Boundary terms in a cluster bound for the Kondo lattice model on the two-leg ladder with flux π at n = 1

Spin-½ electrons move on an infinite one-dimensional lattice with sites A and B in each cell. Each site i also has a localized spin ½, labelled i′. Each cell's bonds, with the far end's cell offset in brackets, are of two types:
  α: A–A(1), with t = 1; B–B(1), with t = −1
  β (rungs): A–B, with t = 0.7
Each site has three bonds.

  H = −Σ_bonds t T_ij + Σ_sites J_K S_i·S_i′,

with T_ij = Σ_σ (c†_iσ c_jσ + h.c.) and S_i the spin at i. Here J_K = 1.5. There is n = 1 electron per site, and e is the ground-state energy per site.

Take the cluster A0 B0 A1, with sites numbered 1 to 3 in that order. Sites are named by position, so B1 is site B of cell 1. Which equalities between the means of equivalent operators raise its lower bound on e most, starting from equal weights?

Bounds are rounded outwards (lower ones down, upper ones up). Gaps and percentages come from the printed numbers.

Averaging a ground state over the lattice's symmetries keeps its energy and gives equivalent terms equal means. All sites are equivalent. Symmetries may change signs of c, so within a type a hopping on a bond of opposite t counts with a minus sign. So if a cluster operator h has the same total coefficient, for each type of term, as one cell of H, then 2e = ⟨h⟩, which is at least the lowest level λ of h over all sectors of particle number and Sᶻ. Particle–hole symmetry makes a chemical potential unnecessary. A cluster's means refer to the lowest state of h, or to a mixture if there are several. The cluster has the bonds α 13, β 12. Equal weights give
  h = −2 T_13 − 0.7 T_12 + (S_1·S_1′ + S_2·S_2′ + S_3·S_3′),
and e ≥ −2.5234. The largest sector has 56 states. Some of the means that should agree are (uncertified)
  S_1·S_1′ −0.130, S_2·S_2′ −0.702, S_3·S_3′ −0.144.

Upper bounds come from trial states. Uncorrelated sites, filled at random so as to minimize just the on-site terms, have energy −1.125. A Fermi sea among frozen local spins (hardly any net spin) gives e ≤ −1.5523. Matrix-product states of bond dimension 16, 40 and 100 give e ≤ −1.6074, −1.6905 and −1.7077. A gap is the distance from a lower bound to −1.7077, relative to the energy −1.125 + 1.7077 = 0.5827 gained over the uncorrelated sites.

If operators F and G are equivalent in the lattice, a multiple of F − G may be added to h, and the best one forces ⟨F⟩ = ⟨G⟩. The sign changes can also make a mean vanish. Such operators are left out here, although forcing them to zero may gain more than any of these relations. We write q_i = n_i − 1 and S_ij = ½ c†_i σ c_j + h.c. (σ being the Pauli matrices). For the five types of operator whose means disagree most, among simple ones on up to three orbitals, imposing just the most violated relation gives
  S_1·S_1′ − S_2·S_2′, with mean 0.572: e ≥ −2.2733;
  q_1² − q_2², with mean 0.411: e ≥ −2.3738;
  S_2′·S_23 + S_3′·S_23, with mean 0.367: e ≥ −2.4534;
  q_2² S_1·S_1′ − q_1² S_2·S_2′, with mean 0.329: e ≥ −2.3127;
  q_2² S_3·S_3′ − q_3² S_2·S_2′, with mean 0.316: e ≥ −2.3446.
Each step below makes such trials and keeps the best, reoptimizing all coefficients. An arrow is a translation, and ~ another symmetry.
step | F | G | their sites | ⟨F⟩, ⟨G⟩ before | both after | lower bound | its rise as a share of the starting gap
1 | S_1·S_1′ | S_2·S_2′ | A0 ~ B0 | −0.130, −0.702 | −0.203 | −2.2733 | 31%
2 | S_2′·S_23 | −S_3′·S_23 | B0 A1 ~ A1 B0 | 0.093, −0.264 | 0.069 | −2.2563 | 2.1%
3 | q_1² | q_2² | A0 ~ B0 | 0.429, 0.084 | 0.429 | −2.2563 | 0%
4 | S_3·S_3′ | S_1·S_1′ | A1 → A0 | −0.214, −0.218 | −0.217 | −2.2560 | 0.04%

Steps 2 and 3 bring in operators that h did not contain. Rounded to three decimals, which removes step 3, the final certificate adds to h
  0.847(S_1·S_1′ − S_2·S_2′) + 0.264(S_2′·S_23 + S_3′·S_23) + 0.296(S_3·S_3′ − S_1·S_1′).
With 0, 1, 2, … electrons the lowest levels are about 0.00, −2.93, −4.512, −4.512, −4.512, −2.93, 0.00. The proved minimum gives e ≥ −4.5122/2 = −2.2561. A separate certificate, not shown, has less rounded coefficients, and its own minimum over all particle numbers gives −2.2560.

Optimizing the weights of H's terms imposes 2 relations and gives −2.2623. Whole families (on any orbitals, primed or not), with X_ij = Σ_σ (c†_iσ c_jσ + h.c.)(n_i,−σ − ½), add to that:
family | more relations | lower bound | share of that gap closed
+ S_k·S_ij | 1 | −2.2560 | 1.1%
+ q_k² S_i·S_j | 9 | −2.2590 | 0.6%
+ S_i·S_j | 3 | −2.2596 | 0.5%
+ q_i² | 2 | −2.2614 | 0.2%
+ X_ij | 1 | −2.2615 | 0.1%
+ the families on up to two orbitals together | 6 | −2.2591 | 0.6%
+ the families on up to three orbitals together | 16 | −2.2559 | 1.2%
The single families' largest mismatches at the optimized weights are S_2′·S_23 0.129 against −S_3′·S_23 −0.045; q_2² S_1·S_1′ 0.001 against q_1² S_2·S_2′ −0.093; S_2′·S_3 −0.043 against S_2·S_3′ −0.212; q_1² 0.427 against q_2² 0.081; X_23 0.222 against −X_32 −0.044.
The last row took 0.1 s from a warm start, and the four chosen relations reach 99.96% of its gain over their starting point.

The gap 0.5482 of the best bound splits among the terms of H by the difference of their uncertified means (each T as on the first bond of its type):
term | coefficient per site | mean in the bound | in the best trial state | part of the gap
S_i·S_i′ | 1.5 | −0.2163 | −0.3828 | −0.250
T_ij on α bonds | −1 | 1.7328 | 0.8763 | 0.857
T_ij on β bonds | −0.35 | 0.5673 | 0.7353 | −0.059

Result: −2.2559 ≤ e ≤ −1.7077, a gap of 94%. The lower bound comes from adding the families on up to three orbitals together, by a separate certificate that is not shown. The best mean-field energy found, −1.5523, is too high by 0.1554 to 0.7036.